Exactly solvable pieces for the SU(3) Heisenberg model on a planar tiling (3³.6; 3.6³), J = (1, 1/4, 1)

SU(3) spins, each with three colours, sit on an infinite planar tiling with the polygons (3³.6; 3.6³) around its vertices. Its 2D cell has twelve sites (A1 to A6, B1 to B6), and A3(−1,0) is A3 shifted by (−1,0) cells. Each cell's 24 bonds form three symmetry classes:
class 1, J₁ = 1: A1–B1, A1–B2, A2–B2, A2–B6, A3–B3, A3–B4, A4–B1, A4–B6, A5–B4, A5–B5, A6–B3, A6–B5 (making hexagons)
class 2, J₂ = 1/4: A1–A3(−1,0), A1–A5(−1,1), A2–A3, A2–A6(−1,1), A4–A5, A4–A6(−1,0) (making hexagons)
class 3, J₃ = 1: B1–B2, B1–B6, B2–B6, B3–B4, B3–B5, B4–B5 (making triangles)
H = Σ J Pᵢⱼ counts each bond once, and Pᵢⱼ swaps two sites' colours. Bound the ground-state energy per site, e.

Decimal bounds are rounded outwards (lower ones down, upper ones up). Gaps and percentages come from the printed numbers.

Let pₖ be the mean of ⟨P⟩ over class k. The classes have 1, 1/2 and 1/2 bonds per site, so e = p₁ + (1/8)p₂ + (1/2)p₃. An operator inequality on a small piece, averaged over its symmetry copies, constrains p₁, p₂ and p₃ in any state. Minimizing e under such constraints gives a lower bound. A piece's sites are numbered as listed. The sum C of all swaps within a set equals Σ (column − row) over the boxes of its Young diagram, which has at most three rows, and subsets' diagrams combine by the Littlewood–Richardson rule. Diagrams are given by row lengths, in the order of the C terms.

Single bonds allow −1 ≤ p₁, p₂, p₃ ≤ 1, so e ≥ −13/8, with the optimum p = (−1, −1, −1).

Stars.
(a) On the three-arm star {B1, A1, A4, B2}, P₁₂+P₁₃+P₁₄ = C(1…4) − C(2…4) has minimum −2, at [2,1,1] [2,1] (C = −2, 0), and next −1, at [3,1] [3] (C = 2, 3). Its bonds 1–2, 1–3 (class 1) and 1–4 (class 3) give 2p₁ + p₃ ≥ −2, which the last optimum's −3 violates.
(b) On the four-arm star {A1, B1, B2, A3(−1,0), A5(−1,1)}, P₁₂+P₁₃+P₁₄+P₁₅ = C(1…5) − C(2…5) has minimum −2, at [2,2,1] [2,2] (C = −2, 0) and [3,1,1] [3,1] (C = 0, 2), and next −1, at [4,1] [4] (C = 5, 6). Its bonds 1–2, 1–3 (class 1) and 1–4, 1–5 (class 2) give 2p₁ + 2p₂ ≥ −2, which the last optimum's −4 violates.
(c) The four-arm star {B1, A1, A4, B2, B6} has the levels of (b). Its bonds 1–2, 1–3 (class 1) and 1–4, 1–5 (class 3) give 2p₁ + 2p₃ ≥ −2, which the last optimum's −4 violates.
By (a), (b) and (c), e = (3/8)(2p₁ + p₃) + (1/16)(2p₁ + 2p₂) + (1/16)(2p₁ + 2p₃) ≥ −3/4 − 1/8 − 1/8 = −1, now at p = (−1, 0, 0).

Simplices gain nothing, as p = (−1, 0, 0) still satisfies both inequalities kept for these pieces: 2p₁ + p₃ ≥ −3, from equal weights on the triangle {A1, B1, B2}; and 3p₃ ≥ −3, from equal weights on the triangle {B1, B2, B6}.

Complete multipartite pieces.
(d) On the square {A1, B6, B1, B2} (opposite corners first), P₁₃+P₁₄+P₂₃+P₂₄ = C(1…4) − C(3,4) − C(1,2) has minimum −2, at [2,1,1] [2] [1,1] (C = −2, 1, −1) and [2,2] [2] [2] (C = 0, 1, 1), up to swapping like groups of sites, and next 0, for example at [2,1,1] [1,1] [1,1] (C = −2, −1, −1). Its bonds 1–3, 1–4 (class 1) and 2–3, 2–4 (class 3) give 2p₁ + 2p₃ ≥ −2, which the last optimum's −2 just meets.
They gain nothing, as p = (−1, 0, 0) still satisfies the one inequality kept for these pieces.

Pieces with weighted inner bonds.
(e) On the triangle {A1, B1, B2}, 2(P₁₂+P₁₃) − P₂₃ = 2C(1…3) − 3C(2,3) has minimum −3, at [1³] [1,1] (C = −3, −1) and [2,1] [2] (C = 0, 1), and next 3, for example at [2,1] [1,1] (C = 0, −1). Its bonds 1–2, 1–3 (class 1) and 2–3 (class 3), counted with their weights, give 4p₁ − p₃ ≥ −3, which the last optimum's −4 violates.
By (b), (c) and (e), e = (1/16)(2p₁ + 2p₂) + (23/80)(2p₁ + 2p₃) + (3/40)(4p₁ − p₃) ≥ −1/8 − 23/40 − 9/40 = −37/40, now at p = (−4/5, −1/5, −1/5).

Trial states give upper bounds.
A group of n sites, antisymmetrized in n colours, has P = −1 inside. Between groups of n and m sites with s colours in common, ⟨P⟩ = s/(nm).
Colour {A1, B2} with 1,2, {A2, B6} with 2,3, {A3, B3} with 1,2, {A4, B1} with 1,3, {A5, B4} with 2,3 and {A6, B5} with 1,3, and repeat in every cell. Then p₁ = (6 × (−1) + 6 × 1/4)/12 = −3/8, p₂ = (4 × 1/4 + 2 × 1/2)/6 = 1/3 and p₃ = 1/4, so e ≤ −5/24 < −0.2083.
Colour {A1, A2, B2} with 1,2,3, {A3, A6, B3} with 1,2,3, {A4, B1, B6} with 1,2,3 and {A5, B4, B5} with 1,2,3, and repeat in every cell. Then p₁ = (8 × (−1) + 4 × 1/3)/12 = −5/9, p₂ = 1/3 and p₃ = (2 × (−1) + 4 × 1/3)/6 = −1/9, so e ≤ −41/72 < −0.5694.
Random colours have e = 13/24, and the second state gains 10/9 on that.

Each row keeps the pieces above it, except in the last column. Gaps run from the exact fractions above to the −41/72 of the second state, relative to that gain.
pieces added | inequalities kept for these pieces (the strongest for each left side) | e ≥ | gap | e ≥ from these and single bonds
single bonds | 6 | −1.6250 | 95% | −1.6250
stars | 9 | −1.0000 | 39% | −1.0000
simplices | 2 | −1.0000 | 39% | −1.6250
complete multipartite pieces | 1 | −1.0000 | 39% | −1.1250
pieces with weighted inner bonds | 15 | −0.9250 | 32% | −1.1250
The last column also rests on:
  4p₁ + 5p₃ ≥ −5, from weights 3 (2–3, 2–4) and 1 (1–2, 1–3, 1–4) on the braced square {B1, B2, A1, B6}
  for complete multipartite pieces, e = (1/2)p₁ + (1/8)p₂ + (1/4)(2p₁ + 2p₃) ≥ −1/2 − 1/8 − 1/2 = −9/8
  for pieces with weighted inner bonds, e = (1/8)p₂ + (1/8)(4p₁ − p₃) + (1/8)(4p₁ + 5p₃) ≥ −1/8 − 3/8 − 5/8 = −9/8
Of the inequalities kept in all rows together, 19 aren't printed above, as no bound in the table needs them.

So −0.9250 ≤ e ≤ −0.5694. The second state leaves slack 14/9 in (b), 2/3 in (c) and 8/9 in (e). Multiplied by 1/16, 23/80 and 3/40, that is 27%, 54% and 19% of the gap of 16/45. With e ≤ −41/72, single bonds and the lettered inequalities force −0.800 ≤ p₁ ≤ 0.056; p₃ ≤ 0.295.

With unweighted pieces alone, the bound depends on the number of colours as follows:
colours | inequalities that decide | e ≥
2 | 2p₂ ≥ −1 (two-arm star); 2p₁ + p₃ ≥ 0 (triangle) | −1/16
3 | 2p₁ + p₃ ≥ −2 (three-arm star); 2p₁ + 2p₂ ≥ −2 (four-arm star); 2p₁ + 2p₃ ≥ −2 (four-arm star) | −1
4 | p₁ ≥ −1 (bond); 2p₁ + 2p₂ ≥ −3 (four-arm star); 2p₁ + 2p₃ ≥ −3 (four-arm star) | −21/16
5, 6 or 8 | p₁ ≥ −1 (bond); p₂ ≥ −1 (bond); p₃ ≥ −1 (bond) | −13/8